Certified bond orders and charges of 1-azabutadiene in the Hubbard model

The molecule is C₃H₅N, with the SMILES C=CC=N. Its four heavy atoms, numbered in that order, have one π orbital each, and the three bonds are 1–2–3–4. The Hamiltonian is H = −t Σ hᵢⱼ + Σ εᵢnᵢ + U Σ nᵢ↑nᵢ↓, where hᵢⱼ = Σσ (c†ᵢσ cⱼσ + h.c.) hops along a bond. Here t = 1 and U = 2, so energies are in units of t. The site energy εᵢ is −0.5 on nitrogen 4, and 0 elsewhere.

Consider the lowest state of this finite lattice model with four π electrons and total spin S = Sᶻ = 0, or the equal mixture if there are several. We bound its expectation values of 10 local operators X, such as h₃₄, n₄, n₁↑n₁↓ and S₁·S₂. A bond's order is ⟨hᵢⱼ⟩/2.

Bounds are rounded outwards (lower ones down, upper ones up). Ratios and percentages come from the printed numbers.

The Hückel levels are −1.712, −0.812, 0.460 and 1.565, so four free electrons close a shell below a gap of 1.272. Atom by atom, the frontier orbitals are (0.58, 0.47, −0.20, −0.63) at −0.812 and (0.63, −0.29, −0.50, 0.52) at 0.460. A numerical eigenvector of spin 0 over 36 determinants shows that the lowest singlet has ⟨H⟩ ≤ −3.4018, against −3.0291 for the best determinant found, a correlation energy of 0.3727. So that singlet's ⟨X⟩ lies between the least and greatest values over all moments that obey its ceiling on ⟨H⟩, make ⟨A†B⟩ a positive semidefinite matrix, and have ⟨A†Z⟩ = 0 for Z = Σnᵢ − 4 and the total Sᶻ and S⁺. They are also invariant under spin rotations. A and B run over 1, cᵢσ, nᵢ, nᵢ↑nᵢ↓, cᵢ↑cᵢ↓ and the spins Sᵢ and the families below, together with adjoints, spin-rotated images and i ↔ j.

level | added | moments | ⟨H⟩ ≥ | room under the ceiling | room/correlation energy | seconds for all X
1 | nᵢ↓cᵢ↑ on the 4 atoms | 68 | −3.4978 | 0.0960 | 26% | 0.7
2 | Sᶻᵢcⱼ↑ + S⁻ᵢcⱼ↓ on the 3 bonds; Sᶻᵢcₖ↑ + S⁻ᵢcₖ↓ on the 2 pairs i, k two bonds apart | 128 | −3.4056 | 0.0038 | 1.0% | 1.2
3 | nᵢcⱼ↑ on the 3 bonds; c†ᵢσ cⱼσ′ and cᵢσ cⱼσ′ on the 3 bonds; c†ⱼ↓cᵢ↑cᵢ↓ on the 3 bonds | 238 | −3.4024 | 0.0006 | 0.16% | 2.9
4 | stationarity conditions, ⟨[H, A†B]⟩ = 0, true of any eigenstate, for A and B of the form cᵢ↑ or nᵢ↓cᵢ↑ | 238 | −3.4024 | 0.0006 | 0.16% | 3.0

Each end of each interval on ⟨X⟩ has its own verified certificate.

X | free electrons | level 1 | level 2 | level 3 | level 4 | trial state
h₁₂ | 1.769 | [1.17, 1.82] | [1.562, 1.683] | [1.6064, 1.6530] | [1.6282, 1.6321] | 1.6308
h₂₃ | 0.923 | [0.55, 1.31] | [0.762, 0.924] | [0.8035, 0.8662] | [0.8318, 0.8368] | 0.8341
h₃₄ | 1.707 | [1.18, 1.82] | [1.564, 1.682] | [1.6076, 1.6531] | [1.6289, 1.6327] | 1.6314
h₃₄ − h₂₃ | 0.784 | [−0.05, 1.21] | [0.65, 0.91] | [0.7471, 0.8439] | [0.7922, 0.8007] | 0.7973
n₃ | 0.809 | [0.74, 1.14] | [0.892, 0.968] | [0.9150, 0.9441] | [0.9292, 0.9299] | 0.9295
n₄ | 1.298 | [0.90, 1.29] | [1.066, 1.148] | [1.0893, 1.1210] | [1.1045, 1.1055] | 1.1051
n₁↑n₁↓ | 0.190 | [0.02, 0.25] | [0.104, 0.151] | [0.1192, 0.1372] | [0.1277, 0.1285] | 0.1281
n₄↑n₄↓ | 0.421 | [0.05, 0.34] | [0.172, 0.233] | [0.1895, 0.2129] | [0.2003, 0.2015] | 0.2010
S₁·S₂ | −0.293 | [−0.63, 0.61] | [−0.467, −0.414] | [−0.4544, −0.4344] | [−0.4451, −0.4438] | −0.4445
S₂·S₃ | −0.080 | [−0.59, 0.59] | [−0.144, −0.086] | [−0.1236, −0.1016] | [−0.1143, −0.1106] | −0.1122

Level 2 proves that bond 3–4 has a higher order than 2–3, that the interaction lowers ⟨n₁↑n₁↓⟩, that the interaction lowers ⟨S₁·S₂⟩, that atom 4 has a negative π charge and that atom 3 has a positive π charge. Subtracting level 4's intervals of h₃₄ and h₂₃ would give [0.7921, 0.8009], 1.04 times as wide as bounding the difference itself. Stationarity narrows the intervals by 83% for S₂·S₃ up to 98% for n₃.

A worse trial state raises the ceiling. At level 3 the interval for h₂₃ then grows like this:

ceiling raised by | room | interval | width/√room
0 | 0.0006 | [0.8035, 0.8662] | 2.6
0.0006 | 0.0012 | [0.7900, 0.8797] | 2.6
0.002 | 0.0026 | [0.7683, 0.9012] | 2.6
0.009 | 0.0096 | [0.7062, 0.9624] | 2.6

From the first row to the third, the width goes as the room to the power 0.51, near the ½ expected if the least energy at fixed ⟨X⟩ is quadratic in ⟨X⟩.